A particle in a convex heptagon

The vertices are A(0, 0), B(6, 1), C(8, 6), D(6, 8), E(5, 8), F(2, 7) and G(0, 3). Bound the lowest eigenvalue λ of the continuum −∇² with hard walls.

Bounds are rounded outwards (lower ones down, upper ones up), and mean energies are rounded up. Gaps and errors come from the printed bounds.

Each side has a linear function d that vanishes on it, and a point's distance from it is d/|∇d|.

side | function | length | value at (4, 4) | length/distance
AB | d₁ = 6y − x | √37 | 20 | 37/20
BC | d₂ = 2y + 28 − 5x | √29 | 16 | 29/16
CD | d₃ = 14 − x − y | 2√2 | 6 | 2/3
DE | d₄ = 8 − y | 1 | 4 | 1/4
EF | d₅ = x + 19 − 3y | √10 | 11 | 10/11
FG | d₆ = 2x + 3 − y | 2√5 | 7 | 10/7
GA | d₇ = x | 3 | 4 | 3/4

The area is S = 44.5, the perimeter P = 25.931, and the last column adds up to Q = 7.6668. As d₁ + 11d₂ + 28d₆ = 392, the inradius is R ≤ 392/(√37 + 11√29 + 28√5) ≤ 3.065. With j = 2.4048255… the first zero of J₀, the classical inequalities for convex regions give:

name | inequality | bound
Hersch | λ ≥ (π/2R)² | 0.2626
Makai | λ ≥ (πP/4S)² | 0.2094
Faber–Krahn | λ ≥ πj²/S | 0.4082
Pólya–Szegő | λ ≤ j²Q/2S | 0.4982
Pólya | λ ≤ (πP/2S)² | 0.8379

Next, |∇ψ|² = (∂yψ)² + (∂xψ)². The longest chords in these directions are (43/6)×(0, 1) (between E and (5, 5/6)) and (34/5)×(1, 0) (between G and (34/5, 3)). On a chord t×v, the squared derivative along v costs at least π²/t², so λ ≥ π²(36/1849 + 25/1156) ≥ 0.4056.

Barta's bound is the infimum of −∇²φ/φ for a positive φ. With φ = d₁^0.7 d₂^0.6 d₃^0.8 d₅^0.5 d₆^0.6 d₇^0.4 that ratio is

7.77/d₁² + 6.96/d₂² + 0.32/d₃² + 2.5/d₅² + 1.2/d₆² + 0.24/d₇² − 14.28/(d₁d₂) + 5.6/(d₁d₃) + 13.3/(d₁d₅) + 6.72/(d₁d₆) + 0.56/(d₁d₇) − 2.88/(d₂d₃) + 6.6/(d₂d₅) + 8.64/(d₂d₆) + 2.4/(d₂d₇) − 1.6/(d₃d₅) + 0.96/(d₃d₆) + 0.64/(d₃d₇) − 3/(d₅d₆) − 0.4/(d₅d₇) − 0.96/(d₆d₇).

Exact Bernstein coefficients on 21 triangles show it to be at least 0.292. At (4.1, 4.7), where d = (24.1, 16.9, 5.2, 3.3, 9, 6.5, 4.1), it is 0.2926. This bound is below Faber–Krahn's.

Crouzeix–Raviart elements prove λ₂ ≥ 0.940, so Temple's bound is mean − variance/(0.940 − mean). The trial states are d₁d₂d₃d₄d₅d₆d₇ times a polynomial. The mean energy and variance below belong to the polynomial that is best for Temple, and Rayleigh's upper bound has its own.

degree | terms | mean | variance | Temple | Rayleigh | gap/Rayleigh | time
0 | 1 | 0.6303 | 0.255 | no bound | 0.6303 | – | 7 ms
1 | 3 | 0.5396 | 0.1114 | 0.2613 | 0.5186 | 50% | 8 ms
2 | 6 | 0.5073 | 0.0894 | 0.3006 | 0.4814 | 38% | 10 ms
4 | 15 | 0.4985 | 0.0727 | 0.3338 | 0.4611 | 28% | 20 ms
6 | 28 | 0.4892 | 0.0574 | 0.3618 | 0.4554 | 21% | 30 ms
8 | 45 | 0.48171 | 0.04723 | 0.3786 | 0.4537 | 17% | 50 ms

Lehmann–Goerisch with 931 quintic finite-element functions gives 0.4524708 ≤ λ ≤ 0.4524717. Measured from the latter, Temple's error at degree 8 is about 60 times Rayleigh's. At E, with 161.6°, ψ grows as r^1.11, but these polynomials as r².